An electron in a layer with an electric field, a magnetic field and Robin walls: Temple and Lehmann bounds

In effective atomic units, H = −½ d²/dz² − ½z + 0.125(z − 1)² acts in the 1D continuum region 0 < z < 2, with ∂ψ/∂z = 0 at z = 0 and ∂ψ/∂z = −2ψ at z = 2. The electric force is 0.5, towards the right wall. A magnetic field B = 0.5 lies in the plane of the walls, and the momentum along them centres its parabola at z = 1. Enclose E, the second level.

Bounds, including intermediate ones, are rounded outwards (lower ones down, upper ones up). Gaps and percentages come from the printed numbers.

If E < ρ ≤ E₃, the third level, then (H − E)(H − ρ) ≥ 0. That gives Temple's E ≥ ⟨H⟩ − variance/(ρ − ⟨H⟩) whenever ⟨H⟩ < ρ. Since 0.125 − 0.75z + 0.125z² ≥ −0.875, and the third level without it is at least 5.803, E₃ ≥ 4.928. Rounding down, take ρ = 4.9.

Put z = 2x and write ψ = f(x). On 0 < x < 1,
  Hf = [−f″ + (1 − 12x + 4x²)f]/8.
The measure is dx, and f needs f′(0) = 0 and f′(1) = −4f(1). The first three basis functions are
  f₁ = 3 − 2x²,  Hf₁ = 7/8 − (9/2)x + (5/4)x² + 3x³ − x⁴
  f₂ = 7x² − 6x³,  Hf₂ = −7/4 + (9/2)x + (7/8)x² − (45/4)x³ + (25/2)x⁴ − 3x⁵
  f₃ = 8x³ − 7x⁴,  Hf₃ = −6x + (21/2)x² + x³ − (103/8)x⁴ + (29/2)x⁵ − (7/2)x⁶
i, j | ⟨fᵢ, fⱼ⟩ | ⟨fᵢ, Hfⱼ⟩ | ⟨Hfᵢ, Hfⱼ⟩
1, 1 | 29/5 | −649/840 | 1651/4032
1, 2 | 17/10 | −953/1680 | −13613/40320
2, 2 | 33/35 | 323/840 | 180967/221760
1, 3 | 17/15 | −269/630 | −40463/221760
2, 3 | 61/84 | 785/2016 | 745813/887040
3, 3 | 37/63 | 13109/27720 | 442591/320320

The 2×2 secular equation 2425920ε² − 3227376ε − 582239 = 0 has roots −0.16093 and 1.4914 (rounded up), so E ≤ 1.4914. Lehmann's vector, which maximizes the Temple bound, is near
  f = 18f₁ − 55f₂ = 54 − 421x² + 330x³,
  Hf = 112 − (657/2)x − (205/8)x² + (2691/4)x³ − (1411/2)x⁴ + 165x⁵,
with ⟨H⟩ ≈ 1.4912 and variance 0.1710. Subtracting 0.1710/3.409 ≈ 0.0502 gives E ≥ 1.4410.
The 3×3 secular equation ε³ − 6.81000ε² + 7.04023ε + 1.32689 ≈ 0 has roots −0.16236, 1.4909 and 5.4815 (rounded up), so E ≤ 1.4909. Lehmann's vector is near
  f = 3f₁ − 11f₂ + 3f₃ = 9 − 83x² + 90x³ − 21x⁴,
  Hf = 175/8 − 81x + (205/8)x² + (543/4)x³ − (1433/8)x⁴ + (153/2)x⁵ − (21/2)x⁶,
with ⟨H⟩ = 884899/588456 ≈ 1.50376 and variance 0.1998. Subtracting 0.1998/3.396 ≈ 0.05883 gives E ≥ 1.4449.

More polynomials close the gap, which is given relative to Δ = E₃ − E ≈ 3.86:
functions | Ritz upper | Temple with Ritz's vector | Lehmann lower | gap/Δ | seconds
2 | 1.492 | 1.441 | 1.441 | 0.013 | 0.003
3 | 1.491 | 1.442 | 1.446 | 0.012 | 0.004
4 | 1.47754 | 1.47687 | 1.47712 | 1.1e-4 | 0.006
5 | 1.47748 | 1.47717 | 1.47723 | 6.5e-5 | 0.007
7 | 1.47744929 | 1.47744893 | 1.47744902 | 7.0e-8 | 0.01

The lower bound that each floor gives, with three functions (the last is min Hψ/ψ for a polynomial with two nodes):
floor | ρ | Lehmann
potential's minimum | 4.928 | 1.4468
local energy | 5.33 | 1.4528
At ρ = 4.9, raising the lower bound from 1.446 to 1.47744902 closes 70% of the 3-function gap.

Local-energy bounds on the same level as the outer wall moves:
outer wall's z | lower | upper
1.4 | 3.3067 | 3.3068
1.8 | 1.9100 | 1.9101
2 | 1.4774 | 1.4775
2.6 | 0.6812 | 0.6813